An electron around a charged core in a ring with a magnetic field: local-energy bounds

In effective atomic units, H = ½(−i∇ + A)² − 1/r acts in the 2D continuum region 3 < r < 9, with ψ = 0 on both walls. The vector potential A_φ = 0.05r describes a uniform field B = 0.1. States go as e^(imφ). Bound E, the lowest level with m = 0, from both sides. Levels are counted within that sector.

Bounds, including intermediate ones, are rounded outwards (lower ones down, upper ones up). Gaps and shortfalls come from the printed numbers.

Here ½(m/r + A_φ)² = 0.00125r². Since −1/r + 0.00125r² ≥ −0.323, and the lowest level without it is at least 0.1332, E ≥ −0.1898. The term 0.00125r² is at least 0.01125. Removing the walls at r = 3 and 9 lowers every level, to the Coulomb level n = 1/2, so E ≥ −1²/(2·0.5²) + 0.01125 ≥ −1.989.

Put r = 3 + 6x and write the radial function as f(x). On 0 < x < 1,
  Hf = [−(100 + 200x)f″ − 200f′ − (2319 − 486x − 972x² − 648x³)f]/(7200 + 14400x).
The boundary conditions are f(0) = 0 and f(1) = 0. If f > 0 inside, E lies between the extremes of the local energy e = Hf/f (Barta). For e to stay finite, f needs f″(0) = −2f′(0) and f″(1) = −(2/3)f′(1).

Degree 4 allows:
  f = x(1 − x)(5 − 2x²) = 5x − 5x² − 2x³ + 2x⁴,
  f′ = 5 − 10x − 6x² + 8x³,
  f″ = −10 − 12x + 24x²,
  (7200 + 14400x)·Hf = −6395x + 15225x² + 668x³ − 7230x⁴ − 4212x⁵ + 648x⁶ + 1296x⁷,
  e = (−6395 + 8830x + 9498x² + 2268x³ − 1944x⁴ − 1296x⁵)/(36000 + 72000x − 14400x² − 28800x³).
Expand both polynomials in x^j(1 − x)^(5 − j):
j | numerator | denominator | ratio
0 | −6395 | 36000 | −0.178
1 | −23145 | 252000 | −0.092
2 | −19132 | 633600 | −0.030
3 | 19792 | 720000 | 0.027
4 | 34431 | 367200 | 0.094
5 | 10961 | 64800 | 0.169
The denominators are positive, so f has no other zero and e is a weighted mean of the ratios. Rows 0 and 5, rounded outwards, prove −0.178 ≤ E ≤ 0.170.

Degree 8 does better:
  f = x(1 − x)(35 − 88x² + 119x³ − 78x⁴ + 29x⁵ − 5x⁶) = 35x − 35x² − 88x³ + 207x⁴ − 197x⁵ + 107x⁶ − 34x⁷ + 5x⁸,
  f′ = 35 − 70x − 264x² + 828x³ − 985x⁴ + 642x⁵ − 238x⁶ + 40x⁷,
  f″ = −70 − 528x + 2484x² − 3940x³ + 3210x⁴ − 1428x⁵ + 280x⁶,
  (7200 + 14400x)·Hf = −365x + 8175x² − 47318x³ + 129859x⁴ − 178371x⁵ + 105505x⁶ + 9500x⁷ − 51771x⁸ + 38718x⁹ − 17172x¹⁰ + 3240x¹¹,
  e = (−365 + 7810x − 39508x² + 90351x³ − 88020x⁴ + 17485x⁵ + 26985x⁶ − 24786x⁷ + 13932x⁸ − 3240x⁹)/(252000 + 504000x − 633600x² − 410400x³ + 1152000x⁴ − 914400x⁵ + 381600x⁶ − 72000x⁷).
Expand both polynomials in x^j(1 − x)^(9 − j):
j | numerator | denominator | ratio
0 | −365 | 252000 | −0.00145
1 | 4525 | 2772000 | 0.00163
2 | 9832 | 12470400 | 0.00079
3 | 1815 | 30434400 | 0.00006
4 | 15788 | 45360000 | 0.00035
5 | 50580 | 43545600 | 0.00116
6 | 47665 | 27252000 | 0.00175
7 | 12016 | 10828800 | 0.00111
8 | −100 | 2505600 | −0.00004
9 | 644 | 259200 | 0.00248
Rows 0 and 9, rounded outwards, prove −0.00145 ≤ E ≤ 0.00249.

The next level in the sector is Δ ≈ 0.413 higher. Polynomials fitted to flatten e about a numerical solution's energy, checked exactly, give:
degree | lower | upper | gap/Δ | seconds
6 | −0.015 | 0.014 | 0.070 | 0.009
8 | 0.00035 | 0.00119 | 0.0020 | 0.01
10 | 0.000748 | 0.000811 | 1.5e-4 | 0.01
12 | 0.0007779 | 0.0007822 | 1.0e-5 | 0.02
15 | 0.000780042 | 0.000780126 | 2.0e-7 | 0.02

At E ≈ 7.801e-4 the eigenfunction's series begins x − x² − 2.54x³ + 6.14x⁴ − 6.63x⁵, and f/35 begins x − x² − 2.51x³ + 5.91x⁴ − 5.63x⁵. The printed f of degree 8 has ⟨r⟩ ≈ 5.733, against 5.732 for the eigenfunction (both uncertified). Its bounds are 0.0095 Δ apart, while its mean energy is only 2.2e-7 Δ above E (from unrounded values). The comparison bounds fall short of the best upper bound by 0.46 Δ (potential's minimum) and 4.8 Δ (free atom).

Local-energy bounds on the lowest level at five values of m:
m | lower | upper
1 | 0.06768 | 0.06769
0 | 0.00078 | 0.00079
−1 | −0.03232 | −0.03231
−2 | −0.03278 | −0.03277
−3 | −0.00392 | −0.00391
So E lies above the lowest levels of m = −1, −2 and −3, and below every level of m = 1.